Band bottom of a tetragonal array of quantum dots with space group P4₁

A particle in the infinite continuum has H = −∇²/(4π²) + V. The cell is spanned by perpendicular vectors of lengths 1, 1 and 0.8. With centres in fractional coordinates, V = −0.6 in cubes of side 0.34 (parallel to the axes) centred at (0.2, 1/4, 1/4), (1/4, 0.8, 0), (3/4, 0.2, 1/2) and (0.8, 3/4, 3/4); and V = 0 elsewhere. Bound its least energy E₀.

Bounds are rounded outwards (lower ones down, upper ones up), and each term in a sum's upper bound is rounded up. Percentage widths come from the printed numbers.

The cubes fill f = 4×0.34³/0.8 ≈ 0.19652 of the cell. So ⟨V⟩ ≈ −0.117912, its variance is σ² ≈ 0.05684, and −0.6 ≤ E₀ ≤ −0.1179. Wave vectors are listed in the reciprocal basis, so exp(2πi G·r) is periodic for integers G = (h, j, l), and |G|² = h² + j² + 1.5625l². The ground state is periodic, and every wave but the constant has kinetic energy t = |G|² ≥ 1. Temple's bound is ⟨V⟩ − σ²/(1 − 0.6 − ⟨V⟩) ≥ −0.228. Capping all those t at 1 lowers H to 1 + V minus the projector on the constant. So E is a lower bound if 1 + V − E is positive, with harmonic mean at least 1. At E = −0.1974 that mean is 1/(0.19652/0.5974 + 0.80348/1.1974) ≈ 1.00002.

The Fourier coefficients are V(G) = V f F S, where F is the product of sin x/x at x = π × side × each Cartesian component of G, and S is the mean of exp(−2πi G·r) over the centres. Let w sum |V(G)|² over a set of equivalent G, so that by Parseval the w total σ². Among the first shells, it vanishes for (0, 0, 1) and (1, 1, 0). Off the constant, H ≥ t − 0.6, so by the Schur complement any E below 0.4 with Σ w/(t − 0.6 − E) ≤ ⟨V⟩ − E is a lower bound. Try E = −0.1367, with F and w calculated from unrounded values:

G | count | t | F | S | w | w/(t − 0.4633) ≤
(1, 0, 0) | 4 | 1 | 0.820 | 0.155 | 0.000894 | 0.00167
(1, 0, 1) | 8 | 2.5625 | 0.597 | −0.476 − 0.5i | 0.01890 | 0.00901
(1, 1, 1) | 8 | 3.5625 | 0.490 | −0.155 − 0.155i | 0.00128 | 0.00042
(2, 0, 0) | 4 | 4 | 0.395 | −0.905 | 0.007107 | 0.00201
(2, 1, 0) | 4 | 5 | 0.324 | −0.448 | 0.001176 | 0.00026
(1, 2, 0) | 4 | 5 | 0.324 | 0.139 | 0.000114 | 0.00003

The remaining 0.02737, or 48% of σ², has t ≥ 5.5625 and adds at most 0.00537. The total, 0.01877, is under ⟨V⟩ − E ≥ 0.01878, so E₀ ≥ −0.1367, which beats −0.1974.

Now keep all waves below t = Λ, and write [g] for a function's matrix in them. Schur's bound subtracts ([V²] − [V]²)/(Λ − 0.6 − E) from [V]. Capping the kinetic energy at Λ replaces [V] by [1/(Λ + V − E)]⁻¹ − Λ + E, since a positive g is at least [1/g]⁻¹. Either way, E is a lower bound if t plus that matrix has no eigenvalue below E.

waves | Λ | Ritz (upper) | Schur | capped | width/(⟨V⟩ − E₀) | time
1 | 1 | −0.117 | −0.211 | −0.198 | 608% | 2 ms
19 | 3.56 | −0.126 | −0.141 | −0.139 | 98% | 4 ms
47 | 6.25 | −0.1293 | −0.1348 | −0.1345 | 39% | 7 ms
153 | 13 | −0.1307 | −0.1325 | −0.1324 | 13% | 49 ms
395 | 24.25 | −0.13109 | −0.13173 | −0.13172 | 4.7% | 0.6 s
1011 | 45 | −0.13123 | −0.13149 | −0.13149 | 2.0% | 9.7 s

So −0.13149 ≤ E₀ ≤ −0.13123. The table's percentages take ⟨V⟩ − E₀ as 0.013318. From 153 waves on, the width falls about as Λ^−1.5. The Ritz state has kinetic energy 0.014, and 24% of its weight in the cubes, which fill 20%.

Second-order perturbation theory has Σw/t ≈ 0.00089 + 0.00738 + 0.00036 + 0.00178 + 0.00024 + 0.00002, plus at most 0.00493. Its energy, in [−0.1336, −0.1285], isn't placed on either side of E₀ by these bounds.

At other strengths:

V scaled by | ⟨V⟩ | capped, one wave | E₀ from 395 waves
−1 | 0.1179 | 0.0774 | [0.10615, 0.10665]
0.25 | −0.0295 | −0.0334 | [−0.03030, −0.03025]
1 | −0.1179 | −0.1974 | [−0.13172, −0.13109]
4 | −0.4716 | −1.6807 | [−0.742, −0.728]